Casimir bounds for spins 2 on a fan of 8 triangles

All 10 sites have spin s = 2. H = Σ J Sᵢ·Sⱼ over 17 bonds:
J = 3 on 3–4, 6–7
J = 2 on 1–10, 5–10, 9–10
J = 1 on 1–2, 2–3, 2–10, 3–10, 4–5, 4–10, 5–6, 6–10, 7–8, 7–10, 8–9, 8–10
Bound E₀, the lowest of its 9,765,625 energies, by splitting H into solvable pieces.

Bounds are rounded outwards (lower ones down, upper ones up). Gaps, the slack and its shares come from the printed numbers.

If H is a sum of pieces, E₀ is at least the sum of their lowest eigenvalues. S(A) sums the spins on the sites A, so S(A)² = Σ s(s+1) + 2Σ Sᵢ·Sⱼ. Two such spins of sizes a and b, coupled to c (written a ⊗ b → c), have S(A)·S(B) = [c(c+1) − a(a+1) − b(b+1)]/2. Images are under (1 9)(2 8)(3 7)(4 6).

Minimizing each bond, E₀ ≥ −12×2×(2 + 1) − 3×2×2×(2 + 1) − 2×3×2×(2 + 1) = −144. That would need S₁₀·S(1…9) = −9×6 = −54, below its minimum −38.

A star is a site with some of its neighbours. A linear program shares the couplings among stars:
  S₁₀·S(1,2,5,7,9) ≥ −2×(10 + 1) = −22; likewise S₁₀·S(1,3,5,8,9)
  S₄·S(3,5,10) ≥ −2×(6 + 1) = −14; likewise S₆·S(5,7,10)
  S₂·S(1,3) ≥ −2×(4 + 1) = −10; likewise S₈·S(7,9)
  2 S₃·S₄ ≥ −2×2×(2 + 1) = −12; likewise S₆·S₇
Pairs in several pieces get their full J: 2×1 = 2 on 1–10, 5–10; 2 + 1 = 3 on 3–4 (and pairs equivalent by symmetry). So E₀ ≥ −2×22 − 2×14 − 2×10 − 2×12 = −116. No weights do better: ⟨Sᵢ·Sⱼ⟩ = −6 on 1–2, 3–4, 5–10, 6–7, 8–9; −4 on 1–10, 2–3, 2–10, 3–10, 4–5, 4–10, 5–6, 6–10, 7–8, 7–10, 8–10, 9–10 obeys all such inequalities at this energy. But it makes S(1,2,10)² = 18 + 2×(−6 − 2×4) = −10, below its minimum 0.

Adding triangles:
  0.5 S(1,2,10)² ≥ 0; likewise S(8,9,10)²
  S₃·S(2,4) ≥ −2×(4 + 1) = −10; likewise S₇·S(6,8)
  0.5 S(3,4,10)² ≥ 0; likewise S(6,7,10)²
  S₄·S(3,5) ≥ −2×(4 + 1) = −10; likewise S₆·S(5,7)
  S₁₀·S(1,5) ≥ −2×(4 + 1) = −10; likewise S₁₀·S(5,9)
Pairs in several pieces get their full J: 2×1 = 2 on 1–10, 5–10; 3×1 = 3 on 3–4 (and pairs equivalent by symmetry). Subtract the squares' s(s+1) terms, 6×6 = 36. So E₀ ≥ −2×10 − 2×10 − 2×10 − 36 = −96. Bicliques such as S(1,3)·S(2,10) gain nothing.

Any state's mean energy bounds E₀ from above. A collinear state with 2, 4, 6, 8, 10 down frustrates 2–10, 4–10, 6–10, 8–10 and gives −2×12 − 3×8 − 8×4 + 4×4 = −64. In a coupled state Sᵢ acts as gᵢS(A) (projection theorem), with g = 1 at first. Joining A to B adds the energy K times the product S(A)·S(B), where K = Σ J gᵢgⱼ over the bonds between them:
  Align S(1,5,9) to 6: g = 1/3.
  Align S(2,4) to 4: g = 1/2.
  Align S(6,8) to 4: g = 1/2.
  S(1,5,9) with S₁₀, 6 ⊗ 2 → 4: product (20 − 42 − 6)/2 = −14, K = 3×2×(1/3) = 2, energy −28; g scales by (42 − 14)/20 = 7/5 and −2/5.
  S(6,8) with S₇, 4 ⊗ 2 → 2: product (6 − 20 − 6)/2 = −10, K = 3×(1/2) + 1×(1/2) = 2, energy −20; g scales by (20 − 10)/6 = 5/3 and −2/3.
  S(1,5,9,10) with S(6,7,8), 4 ⊗ 2 → 2: product (6 − 20 − 6)/2 = −10, K = 2×1×(7/15)×(5/6) + 2×1×(−2/5)×(5/6) + 1×(−2/3)×(−2/5) = 17/45, energy −34/9; g scales by (20 − 10)/6 = 5/3 and −2/3.
  S(1,5…10) with S₃, 2 ⊗ 2 → 4: product (20 − 6 − 6)/2 = 4, K = 1×(−2/3) = −2/3, energy −8/3; g scales by 1/2 and 1/2.
  S(1,3,5…10) with S(2,4), 4 ⊗ 4 → 0: product (0 − 20 − 20)/2 = −20, K = 2×1×(7/18)×(1/2) + 1×(1/2)×(1/2) + 3×(1/2)×(1/2) + 2×1×(−1/3)×(1/2) = 19/18, energy −190/9.
So E₀ ≤ −28 − 20 − 34/9 − 8/3 − 190/9 = −680/9, with S = 0.

method | certified E₀ | relative gap to −78.475
17 bonds | ≥ −144.000 | 83%
+ 532 stars | ≥ −116.000 | 48%
+ 8 triangles | ≥ −96.000 | 22%
+ 7 bicliques | ≥ −96.000 | 22%
+ mixtures of S(A)², S(B)², S(A)·S(B) (1 s) | ≥ −84.001 | 7.0%
SDP, ⟨O†O⟩ ≥ 0 for O linear in the spins (25 moments, <0.1 s) | ≥ −96.043 | 22%
SDP, O quadratic (560 moments, 0.5 s) | ≥ −78.725 | 0.32%
collinear | ≤ −64.000 | 18%
coupled | ≤ −75.555 | 3.7%
matrix-product state (80 multiplets kept, S = 0, 1 s) | ≤ −78.475 | 0

Uncertified ⟨Sᵢ·Sⱼ⟩, averaged over images, in the matrix-product state (coupled state in brackets): −5.06 (−3.89) on 1–2, −4.53 (−4.67) on 1–10, −4.23 (−5.00) on 2–3, 3.71 (3.33) on 2–10, −5.36 (−5.00) on 3–4, −3.17 (−2.67) on 3–10, −4.10 (−3.89) on 4–5, 3.23 (3.33) on 4–10, −4.48 (−4.67) on 5–10. The last split's slack, −78.475 + 96 = 17.525, divides among its pieces by how far their means in that state (from unrounded correlations) exceed their minima:
piece | mean | minimum | share with images
0.5 S(3,4,10)² | 3.7 | 0 | 42%
0.5 S(1,2,10)² | 3.12 | 0 | 36%
S₁₀·S(1,5) | −9.01 | −10 | 11%
S₄·S(3,5) | −9.46 | −10 | 6%
S₃·S(2,4) | −9.59 | −10 | 5%